Which solvable potential comes closest to the Gaussian well?

In the continuum in three dimensions, H = −∇² + V(r) (ħ = 1, mass ½), with V(r) = −400e^(−r²). With n radial nodes, bound the levels (n = 0, ℓ = 3), (n = 2, ℓ = 1), (n = 3, ℓ = 0) and (n = 2, ℓ = 3) by pointwise comparison with solvable potentials. Errors, in brackets, are relative to the binding energy.

Bounds are rounded outwards (lower ones down, upper ones up). Errors and the gap come from the printed numbers.

Let U be V plus the centrifugal term. If U − W ≥ c everywhere, min–max puts each level above c plus W's level, and U − W ≤ c puts it below. Each c is proved in interval arithmetic, for rounded parameters. Only some of the forms tried are listed. On each side the last is the best, leaving aside any that barely improves on a simpler one. Errors are measured from the middle of the node count's interval.

For n = 0, ℓ = 3, U = −400e^(−r²) + 12/r², and a validated node count gives −232.876 < E < −232.875.
- The Coulomb form, W = s(s − 1)/r² − b/r, has the level −b²/(2n + 2s)². With s = 4 and b = 67: W = 12/r² − 67/r and U − W ≥ −178.2, tightest at r ≈ 0.47. Adding −(67/8)² ≈ −70.1 gives E ≥ −249 (6.9%).
- The Pöschl–Teller form, W = α²s(s − 1)/sinh²(αr) − α²b(b + 1) sech²(αr), has the level −α²(b − s − 2n)² if b > s + 2n. With α = 1.1, s = 4 and b = 17.2: W = 14.52/sinh²(1.1r) − 378.7784 sech²(1.1r) and U − W ≥ −23.09, tightest at r ≈ 0.52. Adding −(1.1·13.2)² ≈ −210.83 gives E ≥ −234.0 (0.48%).
- From below, the search found no gain from moving s away from 4 in the Coulomb form.
- The oscillator form, W = s(s − 1)/r² + b²r², has the level b(4n + 2s + 1). With s = 4 and b = 17.6: W = 12/r² + 309.76r² and U − W ≤ −388.95, tightest at r ≈ 0.51. Adding 17.6·9 ≈ 158.40 gives E ≤ −230.5 (1.0%).
- Pöschl–Teller, with α = 0.91, s = 4.01 and b = 23.9: W = 9.99524981/sinh²(0.91r) − 492.810591 sech²(0.91r) and U − W ≤ 94.8313, tightest at r ≈ 0.37. Adding −(0.91·19.89)² ≈ −327.606 gives E ≤ −232.77 (0.045%).
- From above, the search found no gain from moving s away from 4 in the oscillator form.
The gap is 0.53%. This is how far the two best curves lie from U:
r | 0.27 | 0.37 | 0.49 | 0.63 | 0.77
probability inside r | 2% | 15% | 49% | 85% | 98%
Pöschl–Teller, below | 3.21 | 1.32 | 0.05 | 1.00 | 4.92
Pöschl–Teller, above | 0.16 | 0.0003 | 0.05 | 0.15 | 0.47

For n = 2, ℓ = 1, U = −400e^(−r²) + 2/r², and a validated node count gives −173.245 < E < −173.244.
- Coulomb, with s = 2 and b = 67.2: W = 2/r² − 67.2/r and U − W ≥ −177.8, tightest at r ≈ 0.47. Adding −(67.2/8)² ≈ −70.6 gives E ≥ −249 (44%).
- Pöschl–Teller, with α = 1.1, s = 2 and b = 17.7: W = 2.42/sinh²(1.1r) − 400.4979 sech²(1.1r) and U − W ≥ −11.87, tightest at r ≈ 0.63. Adding −(1.1·11.7)² ≈ −165.64 gives E ≥ −177.6 (2.5%).
- Oscillator, with s = 2 and b = 16.4: W = 2/r² + 268.96r² and U − W ≤ −375.7, tightest at r ≈ 0.63. Adding 16.4·13 ≈ 213.2 gives E ≤ −162 (6.5%).
- Pöschl–Teller, with α = 0.92, s = 2.01 and b = 23.4: W = 1.71827664/sinh²(0.92r) − 483.260544 sech²(0.92r) and U − W ≤ 83.013, tightest at r ≈ 0.77. Adding −(0.92·17.39)² ≈ −255.962 gives E ≤ −172.94 (0.18%).

For n = 3, ℓ = 0, U = −400e^(−r²), and a validated node count gives −145.378 < E < −145.377.
- Pöschl–Teller, with α = 1.1, s = 1 and b = 18: W = −413.82 sech²(1.1r) and U − W ≥ −4.43, tightest at r ≈ 0.70. Adding −(1.1·11)² ≈ −146.41 gives E ≥ −150.9 (3.8%).
- Oscillator, with s = 1 and b = 15.8: W = 249.64r² and U − W ≤ −367.3, tightest at r ≈ 0.69. Adding 15.8·15 ≈ 237.0 gives E ≤ −130 (11%).
- Pöschl–Teller, with α = 0.93, s = 1 and b = 22.9: W = −473.368419 sech²(0.93r) and U − W ≤ 73.817, tightest at r ≈ 0.90. Adding −(0.93·15.9)² ≈ −218.655 gives E ≤ −144.83 (0.38%).

For n = 2, ℓ = 3, U = −400e^(−r²) + 12/r², and a validated node count gives −115.755 < E < −115.754.
- Coulomb, with s = 4 and b = 120: W = 12/r² − 120/r and U − W ≥ −79.1, tightest at r ≈ 0.60. Adding −(120/12)² ≈ −100.0 gives E ≥ −180 (56%).
- Pöschl–Teller, with α = 1.1, s = 4 and b = 18: W = 14.52/sinh²(1.1r) − 413.82 sech²(1.1r) and U − W ≥ −0.11, tightest at r ≈ 0.71 and ∞. Adding −(1.1·10)² ≈ −121.00 gives E ≥ −121.2 (4.7%).
- The Morse form, W = α²b²(e^(−2α(r − s)) − 2e^(−α(r − s))), has the level −α²(b − n − ½)² if b > n + ½, on the whole line, which only lowers it. With α = 2.3, s = 0.447 and b = 7.14: W = 269.682084[e^(−4.6(r − 0.447)) − 2e^(−2.3(r − 0.447))] and U − W ≥ −6.46, tightest at r ≈ 0.29 and 0.88. Adding −(2.3·4.64)² ≈ −113.89 gives E ≥ −120.4 (4.0%).
- Oscillator, with s = 4 and b = 15.1: W = 12/r² + 228.01r² and U − W ≤ −356.1, tightest at r ≈ 0.75. Adding 15.1·17 ≈ 256.7 gives E ≤ −99 (14%).
- Pöschl–Teller, with α = 0.95, s = 4.01 and b = 22.2: W = 10.89326525/sinh²(0.95r) − 464.8236 sech²(0.95r) and U − W ≤ 66.33, tightest at r ≈ 0.95. Adding −(0.95·14.19)² ≈ −181.724 gives E ≤ −115.39 (0.31%).

By these comparisons, the step from (n = 0, ℓ = 3) up to (n = 2, ℓ = 1) is between 55.1 and 61.1, which proves their order.